Zero-range trimers of three nucleons of total spin and isospin 1/2

Three nucleons of total spin and isospin 1/2 are at rest in the continuum, with orbital angular momentum L = 0. Units are MeV and fm, with ħ²/2m = 20.74. The spin-singlet and spin-triplet pairs have zero-range s-wave forces, which act only while the third particle's wave number q is below Λ = 1.7. The scattering length is a₁ = −5, −10, −23.7, ∞, 20 or 6 for the first, with a₂ = ∞. Enclose the trimers' energies E = −B.

Bounds and ranges are rounded outwards (lower ends down, upper ends up), with λ and each entry of Schur's maximum rounded up. Percentage excesses and successive ratios come from the printed bounds.

Counting levels. Below the dimer threshold, the number of levels under −B equals the number of eigenvalues above 1 of the Skorniakov–Ter-Martirosian kernel K(q, q′) on 0 < q < Λ (Birman–Schwinger). With k = ħ²/2m, a pair ij and its spectator l have kinetic energy κp² + νq², where κ = kᵢ + kⱼ and ν = kₗ + kᵢkⱼ/κ, and d(q) is the pair's inverse scattering amplitude. Passing a particle k from a pair κ to a pair κ′ contributes w/(π sin φ) times the Legendre function Q₀(z) = artanh(1/z), where sin φ = k/√(κκ′) and w counts the spin-weighted exchanges:
spin-singlet has κ = 41.48 and ν = 31.11, so d₁(q) = √(0.75q² + 0.02411B) − 1/a₁;
spin-triplet has κ = 41.48 and ν = 31.11, so d₂(q) = √(0.75q² + 0.02411B) − 1/a₂;
w = 1/2 and sin φ ≈ 0.5000 give K₁₁ ≈ 0.3183 Q₀[(41.48q² + 41.48q′² + B)/(41.48qq′)]/√(d₁(q) d₁(q′));
w = 3/2 and sin φ ≈ 0.5000 give K₁₂ ≈ 0.9549 Q₀[(41.48q² + 41.48q′² + B)/(41.48qq′)]/√(d₁(q) d₂(q′));
w = 1/2 and sin φ ≈ 0.5000 give K₂₂ ≈ 0.3183 Q₀[(41.48q² + 41.48q′² + B)/(41.48qq′)]/√(d₂(q) d₂(q′)).
K is symmetric. These decimals are rounded, and everything is calculated from the unrounded κ, ν and sin φ.

Scale invariance. At B = 1/a = 0 and without the cut-off, each block multiplies q^(is − 1/2) by 2w sinh(φs)/[s sin 2φ cosh(πs/2)]. At s = 0 these form the matrix [0.6046, 1.8138; 1.8138, 0.6046], whose top eigenvalue is at most λ = 2.419. It falls to 1 at s₀ ∈ [1.00623, 1.00624], so when every a is infinite there is an Efimov tower, with energy ratios tending to exp(2π/s₀) ≈ 515. Since Q₀ is positive and falls as B grows, Schur's test rules out levels below −B if d(q) ≥ λq√(ν/κ) for all q < Λ. Take a₁ = −23.7. The worst q is Λ, so B ≤ max of κ(λΛ√(ν/κ) + 1/a)² − νΛ², that is of 424 and 437.

Sharper tests. A trace of K² or K⁴ below 1 also excludes levels. For two-sided bounds, K is interpolated at n Gauss points on each of about 5 panels (more at shallower depths). Analyticity bounds the error in the Hilbert–Schmidt norm by a δ ∝ 3⁻ⁿ, and no eigenvalue moves by more. For the lowest level:
test | B ≥ | B ≤ | its excess over the best lower bound | time
Schur's test | – | 437 | 13178% | <0.01 s
tr K² < 1 | – | 5.64 | 71% | 0.07 s
tr K⁴ < 1 | – | 3.55 | 7.9% | 0.07 s
n = 7, δ ≈ 0.090 | 1.8 | 5.6 | 70% | 0.1 s
n = 10, δ ≈ 0.0033 | 3.22 | 3.36 | 2.1% | 0.1 s
n = 14, δ ≈ 4.1×10⁻⁵ | 3.2903 | 3.2920 | 0.026% | 0.1 s
n = 19, δ ≈ 1.7×10⁻⁷ | 3.291143 | 3.291159 | 0.00049% | 0.2 s
At that level K's largest eigenvalues in size are about 1.000, −0.500, 0.208, −0.104 and 0.042; all but the 1 are slack in the traces. The leading eigenvector is 49% spin-singlet and 51% spin-triplet. As the depth below threshold shrinks, the three highest eigenvalues rise (uncertified; the trace runs over all, unrounded):
depth | first | second | third | tr K²
300 | 0.0682 | 0.00047 | 4.0×10⁻⁶ | 0.005820
30 | 0.4647 | 0.0348 | 0.00285 | 0.2715
3 | 1.019 | 0.2176 | 0.0456 | 1.361
0.3 | 1.387 | 0.4849 | 0.1580 | 2.732
0.03 | 1.571 | 0.7128 | 0.2996 | 3.847
0.0003 | 1.664 | 0.9218 | 0.5078 | 4.917
3×10⁻⁶ | 1.670 | 0.9575 | 0.5906 | 5.244

The spectrum, with n = 19 (14 for the last column) and up to five levels. Depths are measured from the threshold.
a₁ | threshold B | depths of the levels | any other is shallower than
−5 | 0 | [1.824, 1.825] | 9×10⁻⁸
−10 | 0 | [2.681, 2.682] | 9×10⁻⁸
−23.7 | 0 | [3.291, 3.292] | 9×10⁻⁸
∞ | 0 | [3.7955, 3.7956]; [0.0072180, 0.0072183]; [1.4014×10⁻⁵, 1.4015×10⁻⁵] | 9×10⁻⁸
20 | 0.1037 | [4.360, 4.361]; [0.001085, 0.001086] | 1×10⁻⁵
6 | 1.152 | [5.211, 5.212] | 0.0001
At a = ∞ successive ratios lie in [525.8, 525.9] and [515.0, 515.1], against the limit of about 515.